Boundary terms in a cluster bound for the attractive Hubbard model on the chain of edge-sharing hexagons at n = 1

Spin-½ electrons move on an infinite one-dimensional lattice with sites A, B, C and D in each cell. Each cell's bonds, with the far end's cell offset in brackets, are of two types:
  α (legs): A–B, C–D, B–A(1), D–C(1)
  β (rungs): A–C
Coordination numbers are 3 for A and C, and 2 for B and D.

  H = −Σ_bonds t T_ij + Σ_sites (U/2) q_i²,

with T_ij = Σ_σ (c†_iσ c_jσ + h.c.) and q_i = n_i − 1. Here t = 1 and U = −1. There is n = 1 electron per site, and e is the ground-state energy per site.

Take the cluster A0 B0 A1 B1 C1 A2, with sites numbered 1 to 6 in that order. Sites are named by position, so B1 is site B of cell 1. Which equalities between the means of equivalent operators raise its lower bound on e most, starting from equal weights?

Bounds are rounded outwards (lower ones down, upper ones up). Gaps and percentages come from the printed numbers.

Averaging a ground state over the lattice's symmetries keeps its energy and gives equivalent terms equal means. The equivalent sites are A ~ C and B ~ D. So if a cluster operator h has the same total coefficient, for each type of term, as one cell of H, then 4e = ⟨h⟩, which is at least the lowest level λ of h over all sectors of particle number and Sᶻ. Particle–hole symmetry makes a chemical potential unnecessary. A cluster's means refer to the lowest state of h, or to a mixture if there are several. The cluster has the bonds α 12 23 34 46, β 35. Equal weights give
  h = −(T_12 + T_23 + T_34 + T_35 + T_46) − 0.25(q_1² + q_3² + q_5² + q_6²) − 0.5(q_2² + q_4²),
and e ≥ −1.9915. The largest sector has 400 states. Some of the means that should agree are (uncertified)
  q_1² 0.579, q_3² 0.534, q_5² 0.562;
  T_12 1.794, T_23 0.807.

Upper bounds come from trial states. Uncorrelated sites, filled at random so as to minimize just the on-site terms, have energy −0.5. A Hartree–Fock state (densities that differ by up to 0.38 on equivalent sites) gives e ≤ −1.6540. Matrix-product states of bond dimension 16, 40 and 100 give e ≤ −1.6324, −1.6629 and −1.6688. A gap is the distance from a lower bound to −1.6688, relative to the energy −0.5 + 1.6688 = 1.1688 gained over the uncorrelated sites.

If operators F and G are equivalent in the lattice, a multiple of F − G may be added to h, and the best one forces ⟨F⟩ = ⟨G⟩. Below, operators are averaged over the permutations generated by (1 6)(2 4). We write S_i for the spin at i, P_ij = c†_i↑ c†_i↓ c_j↓ c_j↑ + h.c., X_ij = Σ_σ (c†_iσ c_jσ + h.c.)(n_i,−σ − ½) and Y_ij = Σ_σ (c†_iσ c_jσ + h.c.)(n_i,−σ − n_j,−σ)². For the five types of operator whose means disagree most, among simple ones on up to three orbitals, imposing just the most violated relation gives
  Y_12 − Y_23, with mean 1.165: e ≥ −1.7987;
  T_12 − T_23, with mean 0.987: e ≥ −1.8041;
  q_3² T_12 − q_1² T_23, with mean 0.506: e ≥ −1.9431;
  P_12 − P_23, with mean 0.393: e ≥ −1.8640;
  q_2 q_3 − q_1 q_2, with mean 0.393: e ≥ −1.8726.
Each step below makes such trials and keeps the best, reoptimizing all coefficients. An arrow is a translation, and ~ another symmetry.
step | F | G | their sites | ⟨F⟩, ⟨G⟩ before | both after | lower bound | its rise as a share of the starting gap
1 | Y_12 | Y_23 | A0 B0 ~ B0 A1 | 1.640, 0.475 | 0.950 | −1.7987 | 60%
2 | P_12 | P_23 | A0 B0 ~ B0 A1 | 0.324, 0.238 | 0.253 | −1.7914 | 2.3%
3 | T_12 | T_23 | A0 B0 ~ B0 A1 | 1.339, 1.277 | 1.289 | −1.7858 | 1.7%
4 | q_5² | q_3² | C1 ~ A1 | 0.757, 0.535 | 0.549 | −1.7749 | 3.4%
5 | q_3² S_1·S_2 | q_1² S_2·S_3 | A1 A0 B0 ~ A0 B0 A1 | −0.067, −0.089 | −0.075 | −1.7696 | 1.6%
6 | S_1·S_2 | S_2·S_3 | A0 B0 ~ B0 A1 | −0.130, −0.138 | −0.137 | −1.7683 | 0.4%
7 | q_1² | q_3² | A0 → A1 | 0.569, 0.559 | 0.560 | −1.7681 | 0.1%
8 | q_2 q_3 | q_1 q_2 | B0 A1 ~ A0 B0 | −0.262, −0.280 | −0.262 | −1.7679 | 0.1%
9 | X_31 | X_13 | A1 A0 ~ A0 A1 | 0.010, 0.006 | 0.009 | −1.7679 | 0%

Steps 1, 2, 5, 6, 8 and 9 bring in operators that h did not contain. Rounded to three decimals, the final certificate adds to h
  0.034(Y_12 − Y_23) + 0.462(P_12 − P_23) + 1.533(T_12 − T_23) + 0.268(q_5² − q_3²) + 0.095(q_3² S_1·S_2 − q_1² S_2·S_3) − 0.166(S_1·S_2 − S_2·S_3) + 0.274(q_1² − q_3²) + 0.231(q_2 q_3 − q_1 q_2) + 0.076(X_31 − X_13).
With 0, 1, 2, … electrons the lowest levels are about −2.00, −4.21, −7.071, −7.071, −7.071, −7.071, −7.071, −7.071, −7.071, −7.071, −7.071, −4.21, −2.00. The proved minimum gives e ≥ −7.0714/4 ≥ −1.7679.

Optimizing the weights of H's terms imposes 3 relations and gives −1.7721. Whole families add to that:
family | more relations | lower bound | share of that gap closed
+ P_ij | 1 | −1.7700 | 2.0%
+ q_i q_j | 1 | −1.7703 | 1.7%
+ S_i·S_j | 1 | −1.7709 | 1.2%
+ X_ij | 1 | −1.7716 | 0.5%
+ q_k² S_i·S_j | 1 | −1.7716 | 0.5%
+ Y_ij | 1 | −1.7717 | 0.4%
+ q_k² T_ij | 1 | −1.7718 | 0.3%
+ the families on up to two orbitals together | 6 | −1.7679 | 4.1%
+ the families on up to three orbitals together | 8 | −1.7678 | 4.2%
The single families' largest mismatches at the optimized weights are P_12 0.300 against P_23 0.251; q_2 q_3 −0.251 against q_1 q_2 −0.300; S_1·S_2 −0.124 against S_2·S_3 −0.137; X_13 0.026 against X_31 0.005; q_3² S_1·S_2 −0.069 against q_1² S_2·S_3 −0.074; Y_12 0.955 against Y_23 0.936; q_3² T_12 0.713 against q_1² T_23 0.700.
The family q_i² q_j², with one relation, gains next to nothing alone and has no row. The last row took 0.2 s from a warm start, and the nine chosen relations reach 99.96% of its gain over their starting point.

The gap 0.0990 of the best bound splits among the terms of H by the difference of their uncertified means:
term | coefficient per site | mean in the bound | in the best trial state | part of the gap
q_i² on A and C | −0.25 | 0.5593 | 0.5516 | 0.002
q_i² on B and D | −0.25 | 0.5793 | 0.5821 | −0.001
T_ij on α bonds | −1 | 1.3022 | 1.1637 | 0.139
T_ij on β bonds | −0.25 | 0.7240 | 0.8868 | −0.041

Result: −1.7678 ≤ e ≤ −1.6688, a gap of 8.5%. The lower bound comes from adding the families on up to three orbitals together, by a separate certificate that is not shown. The best mean-field energy found, −1.6540, is too high by 0.0148 to 0.1138.